Proving the ground-state spin of a hexagonal bipyramid as the repulsion varies

The eight sites have one orbital each, and the 18 bonds are 1–2–…–7, 1–6, 1–7, 1–8, 2–7, 2–8, 3–7, 3–8, 4–7, 4–8, 5–7, 5–8 and 6–8. The Hamiltonian is H = −t Σ hᵢⱼ + U Σ nᵢ↑nᵢ↓ + V Σ (nᵢ − 1)(nⱼ − 1), where hᵢⱼ = Σσ (c†ᵢσ cⱼσ + h.c.) hops along a bond. Here t = 1 and V = 1.5 on the bonds, so energies are in units of t.

E(S) is the finite model's lowest energy with six electrons and total spin S. Which spin is lowest at each point of 0.5 ≤ U ≤ 8?

Lower bounds are rounded down, intervals where the spin is proved are rounded inwards, and those that contain a crossing outwards. Percentages come from the printed intervals.

The one-electron levels are −4.606, −1 (twice), 0, 1 (twice), 2 and 2.606, so six free electrons close a shell below a gap of 1.000. Values on a grid prove nothing in between, but each E is a minimum of functions linear in U, and so is concave. It therefore lies above the chord through any two lower bounds, between their points, and below the straight line ⟨H(U)⟩ of any one trial state, whose slope is that state's number of doubly occupied sites. The lower bounds below come from verified Cholesky factorizations (the numbers of multiplets are 1176 for S = 0 and 1512 for S = 1; 9.1 s in all), and the lines from the lowest state at each point, rounded upwards.

U | E(0) ≥ | line above E(0) | E(1) ≥ | line above E(1) | other spins ≥
0.5 | −14.5908 | −15.5187 + 1.856U | −14.3330 | −15.0772 + 1.4887U | −10.0882
1.2 | −13.3249 | −15.4377 + 1.7608U | −13.3115 | −15.0261 + 1.4289U | −9.5709
1.5 | −12.8434 | −15.1783 + 1.5567U | −12.8869 | −14.9892 + 1.4016U | −9.3842
2 | −12.0820 | −15.0599 + 1.4891U | −12.1980 | −14.9054 + 1.3538U | −9.0850
3.5 | −10.1422 | −13.4724 + 0.9516U | −10.2858 | −14.4526 + 1.1906U | −8.2809
4 | −9.6952 | −13.0501 + 0.8388U | −9.7059 | −14.2192 + 1.1284U | −8.0446
4.05 | −9.6536 | −13.0078 + 0.8283U | −9.6496 | −14.1932 + 1.1219U | −8.0219
4.5 | −9.3645 | −11.921 + 0.5682U | −9.2336 | −11.9505 + 0.6038U | −7.8240
6 | −8.6196 | −11.21 + 0.4318U | −8.4391 | −11.2079 + 0.4615U | −7.2515
8 | −7.8916 | −10.3341 + 0.3054U | −7.6631 | −10.251 + 0.3235U | −6.6695

The lines above E(0) from U = 6 and 8 meet at U ≈ 6.9296, at a height of −8.2178. The nearest rival chord, under E(1), is at −8.0784 there and clears both ends too, so S = 0 on that whole interval. Between U = 1.2 and 1.5, the chord under E(1) minus the line −15.4377 + 1.7608U above E(0) goes from 0.01324 to −0.0904, which gives S = 0 from 1.2 up to 1.238. Between U = 3.5 and 4, the chord under E(0) minus the line −14.4526 + 1.1906U above E(1) goes from 0.1433 to −0.0050, which gives S = 1 from 3.5 up to 3.983. The points were chosen one at a time, each near the middle of a long stretch that was still open. Using every interval's chords and the lines from its two ends, they decide this much:

point added | proved | share of the range left open
0.5 and 8 | S = 0 on (0.5, 0.76) and (7.61, 8) | 91%
4 | S = 0 on (0.5, 0.98) and (6.9, 8); S = 1 on (3.97, 4.01) | 78%
2 | S = 0 on (0.5, 1.09) and (6.9, 8); S = 1 on (1.64, 2.72) and (3.84, 4.01) | 61%
6 | S = 0 on (0.5, 1.09) and (5.11, 8); S = 1 on (1.64, 2.72) and (3.84, 4.01) | 37%
3.5 | S = 0 on (0.5, 1.09) and (5.11, 8); S = 1 on (1.64, 4.01) | 22%
4.5 | S = 0 on (0.5, 1.09) and (4.11, 8); S = 1 on (1.64, 4.02) | 8.5%
1.5 | S = 0 on (0.5, 1.12) and (4.11, 8); S = 1 on (1.38, 4.02) | 4.7%
1.2 | S = 0 on (0.5, 1.23) and (4.11, 8); S = 1 on (1.28, 4.02) | 1.9%
4.05 | S = 0 on (0.5, 1.238) and (4.038, 8); S = 1 on (1.277, 4.035) | 0.56%

The singlet and the triplet cross somewhere in 1.238 ≤ U ≤ 1.277. At U = 1.2 their lines' slopes are 1.7608 and 1.4289, so raising U favours the triplet. The triplet and the singlet cross somewhere in 4.035 ≤ U ≤ 4.038. At U = 4.05 their lines' slopes are 1.1219 and 0.8283, so raising U favours the singlet.